The magnetization curve of a spin-(2, ½, ½) Heisenberg strip with three sites, two triangles and three squares per cell

Each cell n ∈ ℤ has spins aₙ, bₙ and cₙ of lengths 2, ½ and ½ (ħ = 1), and

H = H₀ − h Sᶻ_total, with H₀ = Σₙ [aₙ·bₙ + aₙ·cₙ + aₙ·aₙ₊₁ + bₙ·cₙ + bₙ·bₙ₊₁ + bₙ·cₙ₊₁ + cₙ·aₙ₊₂].

Bound M, the ground state's Sᶻ per cell, for h ≥ 0.

Bounds on energies, M and h are rounded outwards (lower ones down, upper ones up). Widths come from the printed bounds.

Let e(h) be the ground-state energy per cell. At h = 7, the translates of

K = a₂·b₂ + a₂·c₂ + a₂·a₃ − 2.25 b₁·c₁ + 3.25 b₂·c₂ + b₁·b₂ + b₁·c₂ + c₁·a₃ − 3.75 aᶻ₂ − 3.25 aᶻ₃ − 2.5 bᶻ₁ − 4.5 bᶻ₂ − 2.5 cᶻ₁ − 4.5 cᶻ₂

add up to H. The lowest sectors of K begin at −14.850 for total Sᶻ = 2 (48 states), −15.683 for 3 (32), −15.720 for 4 (17) and −14.969 for 5 (6). So e(7) ≥ −15.720.

Below, L ≤ e comes in the same way from clusters of up to eight spins, with optimized weights. These are separate certificates, which are not printed, and L(7) = −15.401 improves on the bound from K. A matrix-product state with ⟨H₀⟩ ≤ ε and magnetization m (both rounded safely) gives e ≤ U = ε − hm, rounded up. Reversing all spins shows that M ≥ 0 for h > 0. A ground state at h is a trial state at h′, so (h′ − h)M ≤ U(h) − L(h′), and the best h′ on each side gives the last column. A cluster certificate proves M = 3 for h > 10.423.

h | ε | m | U | L | proved M
0 | −8.3273 | 0 | −8.3273 | −8.751 | within ±0.48
1 | −8.2005 | 0.2429 | −8.4434 | −8.884 | 0 to 0.74
2 | −7.7763 | 0.5247 | −8.8257 | −9.278 | 0.03 to 1.01
3 | −7.0424 | 0.818 | −9.4964 | −9.92 | 0.30 to 1.30
4 | −6.0046 | 1.1145 | −10.4626 | −10.839 | 0.59 to 1.58
5 | −4.6815 | 1.4086 | −11.7245 | −12.079 | 0.90 to 1.84
6 | −3.0973 | 1.6967 | −13.2775 | −13.609 | 1.21 to 2.09
7 | −1.2675 | 1.9783 | −15.1156 | −15.401 | 1.51 to 2.33
8 | 0.8083 | 2.2551 | −17.2325 | −17.444 | 1.83 to 2.54
9 | 3.1511 | 2.5307 | −19.6252 | −19.769 | 2.18 to 2.77
10 | 5.8571 | 2.8154 | −22.2969 | −22.393 | 2.52 to 2.96
11 | 7.75 | 3 | −25.25 | −25.25 | 3

The trial magnetization rises at every step of this grid until it saturates.

At h = 5, the rows 3 and 7 give (−9.92 + 11.7245)/2 ≤ M ≤ (−11.7245 + 15.401)/2. That interval depends on the cluster (a run of sites in the order a₁, b₁, c₁, a₂, …) as follows. The row b₁…a₃ beats the −15.720 of K on the same cluster, because K has simple weights in place of the optimal ones.

best of up to three clusters of each length, by the sum of both L | L(3) | L(7) | M(5) | width, as a part of saturation | time
b₁…a₃ | −10.625 | −15.714 | 0.54 to 2.00 | 49% | 0.2 s
a₁…a₃ | −10.095 | −15.451 | 0.81 to 1.87 | 35% | 1 s
first table (up to 8 spins) | −9.92 | −15.401 | 0.90 to 1.84 | 31% | 2 s

The rounded table can't prove an exactly flat plateau, but it limits how wide one can be. A state of magnetization M has ⟨H₀⟩ ≥ L + hM for every row of the first table. To be a ground state it must lie at or below every trial energy, which is possible only between the fields listed here for chosen values of M.

M | ⟨H₀⟩ ≥ | lowest h | highest h
0 | −8.751 | 0 | (−7.7763 + 8.751)/0.5247 ≤ 1.86
1 | −6.839 | (−6.839 + 7.7763)/(1 − 0.5247) ≥ 1.97 | (−4.6815 + 6.839)/(1.4086 − 1) ≤ 5.29
2 | −1.401 | (−1.401 + 3.0973)/(2 − 1.6967) ≥ 5.59 | (3.1511 + 1.401)/(2.5307 − 2) ≤ 8.58